Exactly solvable pieces for the SU(4) Heisenberg model on a 1/4-depleted body-centred cubic lattice, J = (1, 1/2)

SU(4) spins, each with four colours, sit on an infinite body-centred cubic lattice with 1/4 of its sites removed. Its 3D cell has three sites (A1 to A3), and A2(0,−1,1) is A2 shifted by (0,−1,1) cells. Each cell's nine bonds form two symmetry classes:
class 1, J₁ = 1: A1–A2, A1–A2(0,−1,1), A1–A3(−1,0,0), A1–A3(0,0,1), A2–A3, A2–A3(−1,1,0) (making a connected net)
class 2, J₂ = 1/2: A1–A1(1,0,0), A2–A2(1,0,0), A3–A3(1,0,0) (making chains)
H = Σ J Pᵢⱼ counts each bond once, and Pᵢⱼ swaps two sites' colours. Bound the ground-state energy per site, e.

Decimal bounds are rounded outwards (lower ones down, upper ones up). Gaps and percentages come from the printed numbers.

Let pₖ be the mean of ⟨P⟩ over class k. The classes have 2 and 1 bonds per site, so e = 2p₁ + (1/2)p₂. An operator inequality on a small piece, averaged over its symmetry copies, constrains p₁ and p₂ in any state. Minimizing e under such constraints gives a lower bound. A piece's sites are numbered as listed. The sum C of all swaps within a set equals Σ (column − row) over the boxes of its Young diagram, which has at most four rows, and subsets' diagrams combine by the Littlewood–Richardson rule. Diagrams are given by row lengths, in the order of the C terms.

Single bonds allow −1 ≤ p₁, p₂ ≤ 1, so e ≥ −5/2, with the optimum p = (−1, −1).

Stars.
(a) On the four-arm star {A1, A2, A3(−1,0,0), A3(0,0,1), A2(0,−1,1)}, P₁₂+P₁₃+P₁₄+P₁₅ = C(1…5) − C(2…5) has minimum −3, at [2,1³] [2,1,1] (C = −5, −2), and next −2, for example at [2,2,1] [2,2] (C = −2, 0). Its four bonds of class 1 give 4p₁ ≥ −3, which the last optimum's −4 violates.
(b) On the six-arm star {A1, A2, A1(1,0,0), A1(−1,0,0), A3(−1,0,0), A3(0,0,1), A2(0,−1,1)}, P₁₂+P₁₃+P₁₄+P₁₅+P₁₆+P₁₇ = C(1…7) − C(2…7) has minimum −3, at [2³,1] [2³] (C = −6, −3), [3,2,1,1] [3,2,1] (C = −3, 0) and [4,1³] [4,1,1] (C = 0, 3), and next −2. Its bonds 1–2, 1–5, 1–6, 1–7 (class 1) and 1–3, 1–4 (class 2) give 4p₁ + 2p₂ ≥ −3, which the last optimum's −6 violates.
By (a) and (b), e = (1/4)(4p₁) + (1/4)(4p₁ + 2p₂) ≥ −3/4 − 3/4 = −3/2, now at p = (−3/4, 0).

Complete multipartite pieces.
(c) On the complete bipartite graph of 2 + 3 sites {A1, A3, A2, A1(1,0,0), A3(−1,0,0)}, P₁₃+P₁₄+P₁₅+P₂₃+P₂₄+P₂₅ = C(1…5) − C(3…5) − C(1,2) has minimum −4, at [2,1³] [2,1] [1,1] (C = −5, 0, −1), and next −3, for example at [2,1³] [1³] [2] (C = −5, −3, 1). Its bonds 1–3, 1–5, 2–3, 2–4 (class 1) and 1–4, 2–5 (class 2) give 4p₁ + 2p₂ ≥ −4, which the last optimum's −3 satisfies.
They gain nothing, as p = (−3/4, 0) still satisfies all 3 inequalities kept for these pieces. The others are 2p₁ + 2p₂ ≥ −4, from equal weights on the square {A1, A3, A1(1,0,0), A3(−1,0,0)} (opposite corners first); and 3p₁ + p₂ ≥ −4, from equal weights on the square {A1, A3, A2, A1(1,0,0)} (opposite corners first).

Trial states give upper bounds.
A group of n sites, antisymmetrized in n colours, has P = −1 inside. Between groups of n and m sites with s colours in common, ⟨P⟩ = s/(nm).
Colour {A1, A2(0,−1,1), A3(−1,0,1)} with 1,2,3 and {A2, A1(0,1,−1), A3(−1,1,0)} with 1,2,4, and repeat by (2,0,0), (1,−1,1) and (0,1,0). Then p₁ = (4 × (−1) + 8 × 2/9)/12 = −5/27 and p₂ = 2/9, so e ≤ −7/27 < −0.2592.
Colour {A1, A1(−1,0,0), A2(0,−1,1), A3(−1,0,1)} with 1,2,3,4, {A2, A2(−1,0,0), A3(−1,1,0), A1(−1,1,−1)} with 1,2,3,4 and {A3, A1(0,0,−1), A2(0,−1,0), A3(−1,0,0)} with 1,2,3,4, and repeat by (2,−1,0), (1,1,−1) and (1,0,1). Then p₁ = (9 × (−1) + 15 × 1/4)/24 = −7/32 and p₂ = (3 × (−1) + 9 × 1/4)/12 = −1/16, so e ≤ −15/32 = −0.46875.
Random colours have e = 5/8, and the second state gains 35/32 on that.

Each row keeps the pieces above it, except in the last column. Gaps run from the exact fractions above to the −15/32 of the second state, relative to that gain.
pieces added | inequalities kept for these pieces (the strongest for each left side) | e ≥ | gap | e ≥ from these and single bonds
single bonds | 4 | −2.5000 | 186% | −2.5000
stars | 6 | −1.5000 | 94% | −1.5000
complete multipartite pieces | 3 | −1.5000 | 94% | −2.0000
The last column also rests on:
  for complete multipartite pieces, e = p₁ + (1/4)(4p₁ + 2p₂) ≥ −1 − 1 = −2
Of the inequalities kept in all rows together, four aren't printed above, as no bound in the table needs them.

So −1.5000 ≤ e ≤ −0.4687. The second state leaves slack 17/8 in (a) and 2 in (b). Multiplied by 1/4 and 1/4, that is 52% and 48% of the gap of 33/32. With e ≤ −15/32, single bonds and the lettered inequalities force −0.750 ≤ p₁ ≤ 0.016.

With unweighted pieces alone, the bound depends on the number of colours as follows:
colours | inequalities that decide | e ≥
2 | 4p₁ ≥ −1 (four-arm star); 4p₁ + 2p₂ ≥ −1 (six-arm star) | −1/2
3 | 4p₁ ≥ −2 (four-arm star); 4p₁ + 2p₂ ≥ −2 (six-arm star) | −1
4 | 4p₁ ≥ −3 (four-arm star); 4p₁ + 2p₂ ≥ −3 (six-arm star) | −3/2
5 | p₁ ≥ −1 (bond); 4p₁ + 2p₂ ≥ −4 (six-arm star) | −2
6 | p₁ ≥ −1 (bond); 4p₁ + 2p₂ ≥ −5 (six-arm star) | −9/4
8 | p₁ ≥ −1 (bond); p₂ ≥ −1 (bond) | −5/2